Random isotopes in a harmonic edge-centred triangular lattice: the zero-point energy

Atoms of mass 1 on the infinite edge-centred triangular lattice (a B site divides each bond of a triangular lattice of A sites) have one displacement x each. An A site (1/4 of all) has 6 neighbours, and a B site has 2 neighbours. A bond costs ½K(x_i − x_j)², with K = 1, and each site has a tether 2x². Independently, with probability 1/4, each B atom has its mass multiplied by 1/4.
Bound the quantum ground-state energy per atom, e, with ħ = 1.

Bounds and ranges, including those in percent, are rounded outwards (lower ends down, upper ends up). Gaps and other percentages come from the printed bounds.

Let ξ = 1 or 4 be the factor on a B atom's inverse mass, so that ξ_k = ⟨ξᵏ⟩ = 7/4, 19/4, 67/4, 259/4. With D the force-constant matrix in mass-weighted coordinates, e = ½ tr √D per atom. This is 1.304878 to 1.304879 if every ξ = 1, and 2.219923 to 2.219924 if every ξ = 4. It is jointly concave in the ξ's and, as a trace norm, jointly convex in their square roots. By Jensen's inequality, the uniform crystal with ξ = 7/4 gives e ≤ 1.6001, and that with ξ = 25/16 = ⟨√ξ⟩² gives e ≥ 1.5333. With Φ the force constants, D has the spectrum of D′ = √Φ M⁻¹ √Φ, which is linear in the ξ's. Raising one ξ lowers D′^(−1/2), and with it the slope of e in any other, so e is also concave in the probability. Two pure domains thus give e ≥ 3/4 × 1.304878 + 1/4 × 2.219923 ≥ 1.5336.

At most μ₀ = 1 mode per atom can have ω > 0. The moments μ_k = tr Dᵏ per atom are sums over closed walks on the atoms. Staying has the weight 10/m on A and 6/m on B, and stepping along a bond −K/m. Using one B atom j times brings a factor ξ_j:
μ₁ = 5/2 + (9/2)ξ₁ = 83/8
μ₂ = 25 + 3ξ₁ + 27ξ₂ = 317/2
μ₃ = 250 + 45ξ₁ + 27ξ₂ + 162ξ₃ = 6341/2
μ₄ = 2500 + 600ξ₁ + 366ξ₂ + 15ξ₁² + 216ξ₃ + 972ξ₄ = 1150231/16

Now 2e sums ω over the modes, and μ_k sums ω²ᵏ. By Hölder's inequality, e ≤ ½√(μ₀μ₁) ≤ 1.6106 and e ≥ ½√(μ₁³/μ₂) ≥ 1.3272. Polynomials that are nonnegative for ω ≥ 0 and have no odd power beyond ω, summed over the modes, do better:
(ω − 3)²(ω − 5)²(ω² + 16ω + 79) = ω⁶ − 83ω⁴ + 3811ω² − 15360ω + 17775 ≥ 0, so 30720e ≤ 17775μ₀ + 3811μ₁ − 83μ₂ + μ₃, or e ≤ 1.5407.
ω(ω − 3)²(ω − 5)²(79ω³ + 1264ω² + 7201ω + 15360) = 79ω⁸ − 5597ω⁶ + 145549ω⁴ − 2066175ω² + 3456000ω ≥ 0, so 6912000e ≥ 2066175μ₁ − 145549μ₂ + 5597μ₃ − 79μ₄, or e ≥ 1.5094.

Such polynomials with n double roots need the moments up to μ_2n, and the best roots are Gauss nodes. The moments are exact, from an expansion in the fluctuations of ξ with the listed number of terms.
n | μ_2n/μ_(2n−1) | terms | e ≥ | e ≤ | gap/upper bound | seconds from n − 1 to n
2 | 22.7 | 122 | 1.5173 | 1.5367 | 1.3% | 0.003
3 | 24.3 | 493 | 1.53285 | 1.53372 | 0.057% | 0.004
4 | 24.5 | 1817 | 1.533453 | 1.533664 | 0.014% | 0.007
5 | 24.6 | 6178 | 1.533627 | 1.533645 | 0.0012% | 0.01
6 | 24.6 | 20710 | 1.533641 | 1.533644 | 0.00020% | 0.03
In all, 1.533641 ≤ e ≤ 1.533644.

The random mixture lies 0.00004% to 0.00031% above two pure domains, so zero-point motion strictly favours demixing. At other probabilities, with n = 9:
probability | μ₁ | μ₂ | e ≥ | e ≤ | excess over domains
0.1 | 8.35 | 96.4 | 1.396384 | 1.396385 | 0.00003% to 0.00018%
0.5 | 13.75 | 262 | 1.762405 | 1.762406 | 0.0001% to 0.0004%
0.75 | 17.125 | 365.5 | 1.991165 | 1.991166 | 0.0001% to 0.0003%
0.9 | 19.15 | 427.6 | 2.128420 | 2.128421 | 0.00002% to 0.00012%